Building a superpotential for a Jaffe halo, one function at a time

In the continuum in three dimensions, H = −½∇² + V(r) (ħ = 1, unit mass), with V(r) = −2 ln(1 + 1/r). Bound the lowest level E with ℓ = 2 and with ℓ = 4 by factorizing H. Errors are relative to the binding energy.

Bounds are rounded outwards (lower ones down, upper ones up). Errors come from the printed numbers, unless stated otherwise.

For ℓ = 2 and any φ(r), let A = d/dr − 3/r + φ. On reduced radial functions H = ½A†A + L, where L = V + ½(φ′ + 6φ/r − φ²), so E ≥ inf L (Barta), as A†A ≥ 0. If the solution of Au = 0 has a finite norm and energy, it gives the upper bound ⟨L⟩. Maximizing inf L is a convex problem. Of 27 candidate terms, each step adds the one that does best and can be rounded and proved in interval arithmetic, with near ties going to the shorter formula. A few of the others, picked by rank, are compared with it, using unrounded and uncertified optima. The tables give each step's bounds, L at a few radii, and the time to round and prove the lower bound. Errors are measured from the middle of the node count's interval.

1. Alone, a constant leaves an error of 2.4%. Using 1/(20 + r) instead would make it 3.6 times as large, and using e^(−0.05r) instead would make it 4.2 times as large. With φ = 0.56, L = 1.68/r − 0.1568 − 2 ln(1/r + 1) ≥ −0.1856, tightest at r ≈ 5.2. Here u = r³ exp(−0.56r).
2. Adding r/√(25 + r²) removes 91% of the error. That gain would be 94% as large with r e^(−0.1r), 87% with 1/(2 + r) and under 1% with 1/r. With φ = 0.456 + 0.1297r/√(25 + r²), L = 1.368/r − 0.103968 − 2 ln(1/r + 1) + 0.45395/√(25 + r²) − 0.0591432r/√(25 + r²) − 0.008411045r²/(25 + r²) − 0.06485r²/(25 + r²)^(3/2) ≥ −0.18157, tightest at r ≈ 3.7 and 8.2. Here u = r³ exp(−0.456r − 0.1297√(25 + r²)).
3. Adding r e^(−0.5r) removes 51% of the error. That gain would be 99% as large with r e^(−0.25r²), 35% with e^(−0.5r) and under 1% with 1/r. With φ = 0.39 + 0.2r/√(25 + r²) + 0.0363r e^(−0.5r), L = 1.17/r − 0.07605 − 2 ln(1/r + 1) + 0.7/√(25 + r²) − 0.078r/√(25 + r²) + 0.12705e^(−0.5r) − 0.023232r e^(−0.5r) − 0.02r²/(25 + r²) − 0.00726r²e^(−0.5r)/√(25 + r²) − 0.1r²/(25 + r²)^(3/2) − 0.000658845r²e^(−r) ≥ −0.18137, tightest at r ≈ 6.7.
4. Adding r e^(−0.04r²) removes 64% of the error. That gain would be 51% as large with e^(−0.2r). With φ = 0.36 + 0.23295r/√(25 + r²) + 0.061r e^(−0.5r) − 0.00206r e^(−0.04r²), φ′ = 5.82375/(25 + r²)^(3/2) + 0.0305(2 − r)e^(−0.5r) + 0.0000824(2r² − 25)e^(−0.04r²) and L ≥ −0.181247, tightest at r ≈ 5.4 and 11.
5. Adding r/(4 + r²) removes 34% of the error. That gain would be 68% as large with r/√(4 + r²). With φ = 0.32 + 0.266r/√(25 + r²) + 0.0606r e^(−0.5r) − 0.00285r e^(−0.04r²) + 0.1041r/(4 + r²), φ′ = 6.65/(25 + r²)^(3/2) + 0.0303(2 − r)e^(−0.5r) + 0.000114(2r² − 25)e^(−0.04r²) − 0.1041(2 + r)(r − 2)/(4 + r²)² and L ≥ −0.181224, tightest at r ≈ 4.9 and 8.7.

A validated node count gives −0.181178742 < E < −0.181178741.
step | lower | error | upper | error | L(2) | L(4) | L(6) | L(8.6) | L(10) | time
1 | −0.1856 | 2.4% | −0.18094 | 0.13% | −0.1277 | −0.1831 | −0.1851 | −0.1815 | −0.1794 | 7 ms
2 | −0.18157 | 0.22% | −0.1811688 | 0.0055% | −0.17139 | −0.18154 | −0.18145 | −0.18156 | −0.18145 | 40 ms
3 | −0.18137 | 0.11% | −0.1811772 | 0.00085% | −0.17898 | −0.18117 | −0.18135 | −0.18126 | −0.18113 | 60 ms
4 | −0.181247 | 0.038% | −0.18117807 | 0.00037% | −0.18007 | −0.181206 | −0.181239 | −0.181228 | −0.181243 | 0.1 s
5 | −0.181224 | 0.025% | −0.18117857 | 0.000095% | −0.181040 | −0.181198 | −0.181204 | −0.181223 | −0.181190 | 0.2 s

Refitting without one term multiplies the final unrounded error by ∞ (a constant), 13 (r/√(25 + r²)), 5.1 (r e^(−0.5r)), 4.0 (r e^(−0.04r²)) and 1.5 (r/(4 + r²)). At step 5 the dual optimum (uncertified), the lowest-energy distribution that these terms can't rule out, puts probabilities 0.07, 0.50 and 0.43 at r ≈ 2.36, 4.84 and 8.46. Its ⟨r⟩ ≈ 6.22 and ⟨V⟩ ≈ −0.333 compare with the true 6.29 and −0.333.

For ℓ = 4, L = V + ½(φ′ + 10φ/r − φ²).

1. Alone, a constant leaves an error of 0.70%. Using 1/(50 + r) instead would make it 6.8 times as large, and using e^(−0.02r) instead would make it 8.3 times as large. With φ = 0.372, L = 1.86/r − 0.069192 − 2 ln(1/r + 1) ≥ −0.07434, tightest at r ≈ 13. Here u = r⁵ exp(−0.372r).
2. Adding r/√(100 + r²) removes 95% of the error. That gain would be 90% as large with e^(−0.2r). With φ = 0.332 + 0.04728r/√(100 + r²), L = 1.66/r − 0.055112 − 2 ln(1/r + 1) + 0.26004/√(100 + r²) − 0.01569696r/√(100 + r²) − 0.0011176992r²/(100 + r²) − 0.02364r²/(100 + r²)^(3/2) ≥ −0.073849, tightest at r ≈ 8.8 and 18. Here u = r⁵ exp(−0.332r − 0.04728√(100 + r²)).
3. Adding r/(400 + r²) removes 28% of the error. That gain would be 78% as large with r e^(−0.04r²). With φ = 0.332 + 0.052r/√(100 + r²) − 0.1625r/(400 + r²), φ′ = 5.2/(100 + r²)^(3/2) + 0.1625(20 + r)(r − 20)/(400 + r²)² and L ≥ −0.073842, tightest at r ≈ 9.5 and 19.

A validated node count gives −0.073823592 < E < −0.073823591.
step | lower | error | upper | error | L(6) | L(10) | L(14) | L(19) | L(30) | time
1 | −0.07434 | 0.70% | −0.073811 | 0.017% | −0.06749 | −0.07381 | −0.07432 | −0.07388 | −0.07277 | 7 ms
2 | −0.073849 | 0.034% | −0.07382346 | 0.00018% | −0.073357 | −0.073839 | −0.073835 | −0.073847 | −0.073705 | 40 ms
3 | −0.073842 | 0.025% | −0.07382344 | 0.00021% | −0.073272 | −0.073841 | −0.073836 | −0.073842 | −0.073827 | 90 ms

At step 3 the dual optimum (uncertified), the lowest-energy distribution that these terms can't rule out, puts probabilities 0.415, 0.582 and 0.003 at r ≈ 9.82, 18.3 and 98.3. Its ⟨r⟩ ≈ 15.0 and ⟨V⟩ ≈ −0.142 compare with the true 14.8 and −0.142.

These factorizations alone put the excitation energy between 0.107336 and 0.107401.